Is there a gap in a qutrit chain with the moves 01 ↔ 10 ↔ 20, 11 ↔ 12 and 21 ↔ 22?

Each site of an infinite chain has the states |0⟩, |1⟩, |2⟩, and H = Σhᵢ, where hᵢ acts on 2 consecutive sites as P₁ + P₂ + P₃ + 2P₄, with orthogonal projectors on
P₁: |01⟩ − 2|10⟩ − |20⟩
P₂: 2|11⟩ + 3|12⟩
P₃: 2|21⟩ − |22⟩
P₄: |02⟩
Bound Δ, the infimum of the positive spectrum over all finite defects and domain walls between zero-energy states.

All bounds are rounded outwards (lower ones down, upper ones up). The percentage width comes from the printed bounds, as does the percentage after “at least”, which is rounded down.

The moves conserve the count N(1) + N(2). Up to period 3, the repeating pattern on which no term acts is 0.

Upper bounds. H maps a finite defect in such patterns only to other shapes and positions of it, and any positive level among these is at least Δ (z is the Bloch phase per step, tried at ±1). A search of hundreds of defects for low levels gave these examples:
- …000 1 000… and …000 2 000… form a closed class, which travels in steps of 1. On it 6H = [[5−2z−2z⁻¹,−1+2z⁻¹], [−1+2z,13]]. At z = 1 the lowest level is (7 − √37)/6 ≤ 0.1529.
- …000 11 000… reaches more than 1000 shapes. Keeping 3, 10, 40, 200, 1000 of them, always adding the narrowest neighbour (widths up to 3, 4, 11, 51, 251), and minimizing ⟨H²⟩/⟨H⟩, which ignores zero modes, gives Δ ≤ 0.615, 0.214, 0.133, 0.1322, 0.1322, the last at z = 1.

On 3 sites, h₁+h₂ splits the strings on which it acts into connected classes:
001 010 020 100 200: [[1,−2,−1,0,0], [−2,5,2,−2,−1], [−1,2,13,0,0], [0,−2,0,4,2], [0,−1,0,2,1]]/6, characteristic polynomial x²(9x³ − 36x² + 41x − 13), eigenvalues 0 (×2), 0.534, 1.19, 2.28
002: 2
the 10 strings connected to 011: eigenvalues 0, 0.0258, 0.135, 0.432, 0.840, …
021 022: [[14,−2], [−2,11]]/5, eigenvalues 2, 3
111 112 121 122: [[40,30,30,0], [30,65,0,30], [30,0,97,−26], [0,30,−26,58]]/65, characteristic polynomial 10985x⁴ − 43940x³ + 54925x² − 21970x + 2304, eigenvalues 0.163, 0.453, 1.55, 1.84
211 212 221 222: [[72,30,−26,0], [30,97,0,−26], [−26,0,65,−26], [0,−26,−26,26]]/65, characteristic polynomial 1625x⁴ − 6500x³ + 8125x² − 3250x + 256, eigenvalues 0.103, 0.557, 1.44, 1.90

Lower bounds. Let εₘ be the least nonzero level of m consecutive terms with open ends. Terms more than 1 apart commute, so their products are ≥ 0, and ‖h‖ ≤ 2. Squaring the block and adding its translates, as Knabe did, then gives Δ ≥ (mεₘ − 2)/(m − 1), which no length below makes positive. More flexibly, a semidefinite program makes Σᵢⱼhᵢhⱼ/(m − |i − j|) − γΣhᵢ/m + Y⊗1 − 1⊗Y ≥ 0 on the block, where Y acts on the excited states of m − 1 terms, within each class of strings that they connect. Over all translates Y cancels and only distant products are missing, so H² ≥ γH and Δ ≥ γ.
m | largest matrix | εₘ ≥ | in the class of | unknowns in Y | γ | seconds
2 | 10 | 0.0258 | 011 | 4 | fails (≈ −0.75) | 0.03
3 | 28 | 0.0279 | 0011 | 75 | 0.0459 | 0.09
4 | 76 | 0.0278 | 00111 | 738 | 0.106 | 0.4
5 | 232 | 0.0274 | 000111 | 6607 | 0.1222 | 60

What mattered at m = 4. Each version of that inequality is limited by a worst block state (uncertified), whose products at distance 0, 1, … add up to about the best γ, in units of its energy. With Y = 0 it has 1, 10, 60, 29% of its energy on successive terms, whereas Y forces equal shares.
version | % of its energy in the leading parts of h | products by distance | γ
Y = 0 | P₁: 65, P₄: 26, P₂: 9 | 1.261, −1.721, 0.136, 0.002 | none
no products beyond distance 1 | P₂: 38, P₃: 31, P₁: 28, P₄: 3 | 1.029, −1.184 | none
full | P₁: 75, P₄: 16, P₂: 9, the rest: <1 | 1.164, −1.125, 0.064, 0.003 | 0.106

So 0.1222 ≤ Δ ≤ 0.1322, a width of 7.6% of the upper bound. The level ε₅ ≤ 0.0275, with <1, 2, 10, 61, 27% of its energy on successive terms, lies at least 77% below Δ: the ends put it inside the bulk gap.